Slowest relaxation of exchange of quanta between equally spaced levels

N particles react by
A + C ⇌ 2B, k = 4 forward, 1 back
A + D ⇌ B + C, k = 1 forward, 1 back
A + E ⇌ B + D, k = 2 forward, 1 back
A + E ⇌ 2C, k = 1 forward, 2 back
B + D ⇌ 2C, k = 1 forward, 4 back
B + E ⇌ C + D, k = 2 forward, 4 back
C + E ⇌ 2D, k = 2 forward, 1 back
at rates k·nn′/N, or k·n(n − 1)/N for like reactants. Bound the master equation's least nonzero decay rate Δ, over all compositions, as N → ∞.

All bounds are rounded outwards (lower ones down, upper ones up). The percentage width comes from the printed bounds.

Write dp/dt = −Hp/N. Detailed balance holds at A:B:C:D:E = 1:2:1:2:2, so H is similar to a sum of positive terms hᵢⱼ, one for each pair of particles. It conserves n(B) + 2n(C) + 3n(D) + 4n(E). Two particles: H = [[4,−2], [−4,2]] on AC,BB; H = [[1,−1], [−1,1]] on AD,BC; H = [[3,−1,−4], [−2,2,−8], [−1,−1,12]] on AE,BD,CC; H = [[2,−4], [−2,4]] on BE,CD; H = [[2,−2], [−2,2]] on CE,DD; and H = 0 on any other pair. So a pair term has norm 13.

Upper bounds. The fractions obey a′ = −4ac − ad − 3ae + b² + bc + bd + 2c², b′ = 8ac + ad + 2ae − 2b² − bc − 2bd − 2be + 4c² + 4cd, c′ = −4ac + ad + 2ae + b² − bc + 2bd + 2be − 12c² − 4cd − 2ce + d², d′ = −ad + 2ae + bc − 2bd + 2be + 4c² − 4cd + 4ce − 2d², e′ = −3ae + bd − 2be + 2c² + 4cd − 2ce + d². Near an equilibrium, linear observables are eigenfunctions up to an error of order 1/√N, so each nonzero eigenvalue x of the linearized dynamics is at least Δ. Among the species present, its matrix is minus the Jacobian. For absent species it is instead minus the rate matrix of one such particle in that background, which counts as lost when a reaction leaves two of them. A search for equilibria with low x gave these examples. By composition A:B:C:D:E,
1:0:0:0:0 has [[0,0,0,0,0], [0,0,0,0,0], [0,0,4,0,0], [0,0,0,1,0], [0,0,0,0,3]], x²(x − 1)(x − 3)(x − 4) = 0, so Δ ≤ 1.
0:0:0:0:1 has [[3,0,0,0,0], [0,2,0,0,0], [0,0,2,0,0], [0,0,0,0,0], [0,0,0,0,0]], x²(x − 2)²(x − 3) = 0, so Δ ≤ 2.
648:216:18:6:1 has [[81,−456,2304,432,1944], [−152,896,−5136,−288,−864], [64,−428,3266,−1020,−1692], [4,−8,−340,1176,−1800], [3,−4,−94,−300,2412]]/889, so Δ ≤ 1.051.
1:2:1:2:2 has [[12,−7,−2,−1,3], [−14,17,−22,−1,2], [−2,−11,42,−5,−4], [−2,−1,−10,17,−10], [6,2,−8,−10,9]]/8, x²(32x³ − 388x² + 1435x − 1674) = 0, so Δ ≤ 2.660.
1:4:4:16:32 has [[128,−28,−16,−3,3], [−112,116,−100,−9,6], [−64,−100,232,−25,−2], [−48,−36,−100,89,−26], [96,48,−16,−52,19]]/57, x²(61731x³ − 632472x² + 2003873x − 1992500) = 0, so Δ ≤ 2.112.

Lower bounds. H² sums products of pair terms that coincide (≥ 0), share one particle (T) or are disjoint (R ≥ 0). If T + tR ≥ κH for n particles and some fixed t, averaging over the n-subsets of N particles gives T + tR(n − 3)/(N − 3) ≥ κH(N − 2)/(n − 2). For large N the left side is at most H², so Δ ≥ κ/(n − 2). For n = 3, κ is the least generalized eigenvalue away from the zero mode. On the classes of connected states on which H acts:
AAC,ABB: H = [[8,−2], [−8,2]], T = [[32,−8], [−32,8]], κ = 4
AAD,ABC,BBB: H = [[2,−1,0], [−2,5,−6], [0,−4,6]], T = [[2,−5,6], [−10,25,−30], [8,−20,24]], κ(κ − 5) = 0, κ = 0
AAE,ABD,ACC,BBC: H = [[6,−1,−4,0], [−4,3,−8,−2], [−2,−1,20,−2], [0,−1,−8,4]], T = [[18,−4,−44,10], [−16,7,−48,6], [−22,−6,228,−34], [20,3,−136,18]], 11κ³ − 156κ² + 247κ + 392 = 0, κ = −0.9624
ABE,ACD,BBD,BCC: H = [[5,−4,−2,−4], [−2,9,−2,−2], [−2,−4,6,−8], [−1,−1,−2,14]], T = [[14,−20,−4,0], [−10,49,−10,−18], [−4,−20,24,−40], [0,−9,−10,58]], 19κ³ − 233κ² + 902κ − 1080 = 0, κ = 2.354
ACE,ADD,BBE,BCD,CCC: H = [[9,−2,−2,−1,−12], [−2,4,0,−1,0], [−4,0,6,−4,0], [−2,−2,−4,7,−24], [−1,0,0,−1,36]], T = [[60,−16,−14,7,−360], [−16,10,8,−7,48], [−28,16,24,−24,144], [14,−14,−24,53,−696], [−30,4,6,−29,864]], 57κ⁴ − 2013κ³ + 17184κ² − 47574κ + 25576 = 0, κ = 0.7007
ADE,BCE,BDD,CCD: H = [[4,−1,−2,−4], [−1,5,−2,−8], [−2,−2,6,−8], [−1,−2,−2,20]], T = [[8,5,−8,−20], [5,24,4,−132], [−8,4,24,−80], [−5,−33,−20,232]], 35κ³ − 566κ² + 1813κ − 1012 = 0, κ = 0.7077
AEE,BDE,CCE,CDD: H = [[6,−1,−4,0], [−4,4,−8,−8], [−2,−1,16,−2], [0,−2,−4,10]], T = [[18,−5,−28,16], [−20,18,−8,−48], [−14,−1,108,−36], [16,−12,−72,68]], 13κ³ − 197κ² + 830κ − 992 = 0, κ = 2.085
BEE,CDE,DDD: H = [[4,−4,0], [−4,6,−6], [0,−2,6]], T = [[8,−16,24], [−16,32,−48], [8,−16,24]], κ(κ − 6) = 0, κ = 0
CEE,DDE: H = [[4,−2], [−4,2]], T = [[8,−4], [−8,4]], κ = 2
That proves nothing.
For n = 4, t = 1, κ is the least generalized eigenvalue away from the zero mode. On the worst classes of connected states on which H acts, leaving out repeated spectra:
AAAD,AABC,ABBB: H = [[3,−1,0], [−3,9,−6], [0,−8,6]], T + R = [[6,−10,6], [−30,82,−54], [24,−72,48]], κ² − 10κ + 8 = 0, κ = 5 − √17
AAAE,AABD,AACC,ABBC,BBBB: H = [[9,−1,−4,0,0], [−6,4,−8,−2,0], [−3,−1,28,−2,0], [0,−2,−16,8,−12], [0,0,0,−4,12]], T + R = [[54,−8,−88,10,0], [−48,16,−96,−4,24], [−66,−12,584,−58,24], [60,−4,−464,108,−168], [0,8,64,−56,120]], 7κ⁴ − 262κ³ + 2740κ² − 7504κ − 5584 = 0, κ = −0.6034
AABE,AACD,ABBD,ABCC,BBBC: H = [[8,−4,−2,−4,0], [−2,14,−2,−2,0], [−4,−8,7,−8,−3], [−2,−2,−2,22,−6], [0,0,−1,−8,9]], T + R = [[46,−40,−12,−44,30], [−20,148,−22,−44,18], [−24,−88,50,−72,6], [−22,−44,−18,352,−144], [20,24,2,−192,90]], 73κ⁴ − 2567κ³ + 28508κ² − 109140κ + 82608 = 0, κ = 0.9913
That proves nothing.

Lower bounds on Δ as n grows. Knabe's version uses only the n-particle gap ε and the pair term's norm, and the other columns are κ/(n − 2):
n | largest matrix | gap ε of H ≥ | Knabe (ε − 13)/(n − 2) | t = 0 | t = 1 | t = 100 | seconds
3 | 5 | 2.468 | none | fails (≈ −0.96) | fails (≈ −0.96) | fails (≈ −0.96) | 0.04
4 | 8 | 3.255 | none | fails (≈ −0.33) | fails (≈ −0.30) | fails (≈ −0.24) | 0.05
5 | 12 | 4.134 | none | 0.0273 | 0.0733 | 0.169 | 0.1
7 | 24 | 6 | none | 0.339 | 0.408 | 0.521 | 0.2
10 | 55 | 8.9 | none | 0.542 | 0.601 | 0.676 | 0.5
15 | 150 | 13.74 | 0.0569 | 0.694 | 0.745 | 0.800 | 2

So 0.800 ≤ Δ ≤ 1, a width of 20% of the upper bound. A worst state (uncertified) at n = 15, t = 100 has mean composition 72:21:1:5:1%, against 100:0:0:0:0% for the best equilibrium above.